Bounds on ground-state correlations in the Hubbard model with exchange on a chain with 8-rings and four sites per cell at n = 1

Spin-½ electrons move on an infinite one-dimensional lattice with sites A, B, C and D in each cell. Each cell's bonds, with the far end's cell offset in brackets, are of three types:
  α: A–D, B–C
  β: B–D
  γ: A–A(1), C–C(1)
Coordination numbers are 3 for A and C, and 2 for B and D.

  H = Σ_bonds [−t T_ij + J S_i·S_j] + Σ_sites (U/2) q_i²,

with T_ij = Σ_σ (c†_iσ c_jσ + h.c.), q_i = n_i − 1 and S_i the spin at i. Here t = 1, J = 0.4 and U = 2. There is n = 1 electron per site, and e is the ground-state energy per site. What can be proved about ⟨q(A0)²⟩ and ⟨S(A0)·S(A1)⟩ and about other local means, in any ground state averaged over the translations and point symmetries of H? Sites are named by position, so B1 is site B of cell 1.

Bounds and proved ranges are rounded outwards (lower ends down, upper ends up). Percentages and ratios come from the printed numbers.

Averaging also over spin rotations and the particle–hole symmetry changes none of the means bounded here. The state's expectation values (moments) have the given density, and obey four more kinds of constraint. Minimizing and maximizing a mean over all symmetric moments that do so is a semidefinite program, whose dual certifies the range.

Positivity: ⟨O†O⟩ ≥ 0 for every O on one bond, and for all linear combinations of the following. Operators are taken from windows: those of radius 0 to 3, counted in bonds, around the site A0 hold 1, 4, 9 and 16 sites. The largest supplies c_i; b_i. That of radius 2 supplies S_i; {n_i, n_i²}; c_i c_i; c†_i c_j; c_i c_j; q_i c_j; S_i c_j; c†_i c_j c_j; S_i S_j; q_i c_l. Here a pair i, j is a bond; l is two bonds from i; b_iσ = (2n_i,−σ − 1)c_iσ. Adjoints and all spin components are included. Positivity is also imposed for all O on the sites A0 B0 D0, A0 D0 A1 and A0 A1 A2. These involve 835 moments and give e ≥ −1.1158.

Energy: a ground state lies below every trial state. Uncorrelated sites, filled at random so as to minimize just the on-site terms, have energy 0. A Hartree–Fock state in a doubled cell (local spins up to 0.24, hardly any net spin) gives e ≤ −0.9663. Matrix-product states of bond dimension 16, 40 and 100 give e ≤ −0.9499, −1.0146 and −1.0341. So the moments' energy is held below −1.0341.

Stationarity: ⟨[H, O]⟩ = 0 for every number-conserving O. A search among O of low degree gave ten independent equations with no new moments, raising the bound to −1.1157.

Stability: the state is a ground state of H − μN for some chemical potential μ, so ⟨O†[H − μN, O]⟩ ≥ 0. This is imposed for linear combinations of one-site operators from the window of radius 2. Particle–hole symmetry allows μ = 0, so they may add or remove particles. For Hermitian O it is the sum rule ⟨[O, [H, O]]⟩ ≥ 0:
  O = q(A0) gives ⟨T(A0,D0)⟩ + 2⟨T(A0,A1)⟩ ≥ 0;
  O = Sᶻ(A0) gives 0.25⟨T(A0,D0)⟩ − (4/15)⟨S(A0)·S(D0)⟩ + 0.5⟨T(A0,A1)⟩ − (8/15)⟨S(A0)·S(A1)⟩ ≥ 0.

The table has the proved ranges as constraints are added, and then as some are weakened again.
constraints | ⟨q(A0)²⟩ | ⟨S(A0)·S(A1)⟩ | seconds
single bonds and energy | 0.011 to 0.887 | −0.742 to 0.219 | <0.1
positivity and energy | 0.148 to 0.518 | −0.362 to −0.014 | 3
+ stationarity | 0.232 to 0.456 | −0.324 to −0.027 | 3
+ stability | 0.232 to 0.456 | −0.324 to −0.027 | 3
all four, with the mean-field ceiling −0.9663 | 0.197 to 0.486 | −0.349 to 0.043 | 3
no energy ceiling | 0.131 to 0.488 | −0.374 to 0.090 | 3
no energy ceiling and no stability | 0.000 to 1.000 | −0.398 to 0.250 | 2
For ⟨q(A0)²⟩, stationarity narrows the range by 39%. With no ceiling it is 1.6 times as wide, and there stability cuts 64% of the range. For ⟨S(A0)·S(A1)⟩, stationarity narrows the range by 15%. With no ceiling it is 1.6 times as wide, and there stability cuts 28% of the range.

With all constraints, and P_ij = c†_i↑ c†_i↓ c_j↓ c_j↑ + h.c., the proved ranges are these, beside uncertified values.
mean | bonds apart | proved range | best trial state | mean field
⟨q(A0)²⟩ | 0 | 0.232 to 0.456 | 0.324 | 0.414
⟨q(B0)²⟩ | 0 | 0.210 to 0.409 | 0.291 | 0.387
⟨T(A0,A1)⟩ | 1 | 0.581 to 1.167 | 0.890 | 0.940
⟨T(B0,D0)⟩ | 1 | 0.665 to 1.655 | 1.257 | 1.264
⟨T(A0,D0)⟩ | 1 | 0.539 to 1.431 | 0.952 | 1.013
⟨S(A0)·S(A1)⟩ | 1 | −0.324 to −0.027 | −0.171 | −0.126
⟨S(A0)·S(D0)⟩ | 1 | −0.427 to 0.001 | −0.200 | −0.145
⟨S(B0)·S(D0)⟩ | 1 | −0.500 to −0.052 | −0.327 | −0.206
⟨S(A0)·S(A2)⟩ | 2 | −0.320 to 0.175 | 0.043 | 0.043
⟨S(A0)·S(B0)⟩ | 2 | −0.183 to 0.160 | 0.067 | 0.052
⟨q(A0) q(A1)⟩ | 1 | −0.205 to 0.022 | −0.078 | −0.110
⟨q(A0) q(D0)⟩ | 1 | −0.206 to 0.022 | −0.093 | −0.128
⟨q(B0) q(D0)⟩ | 1 | −0.270 to 0.007 | −0.147 | −0.200
⟨q(A0) q(D1)⟩ | 2 | −0.112 to 0.099 | −0.008 | −0.006
⟨P(B0,D0)⟩ | 1 | 0.000 to 0.257 | 0.147 | 0.200
⟨P(A0,D0)⟩ | 1 | −0.013 to 0.196 | 0.093 | 0.128

The sign of the spin correlation is antiferromagnetic for ⟨S(A0)·S(A1)⟩ and ⟨S(B0)·S(D0)⟩, and left open for ⟨S(A0)·S(D0)⟩, ⟨S(A0)·S(A2)⟩ and ⟨S(A0)·S(B0)⟩. The ranges exclude none of the mean-field values. The energy itself is known to 7.9% of the 1.0341 gained over the uncorrelated sites: −1.1157 ≤ e ≤ −1.0341.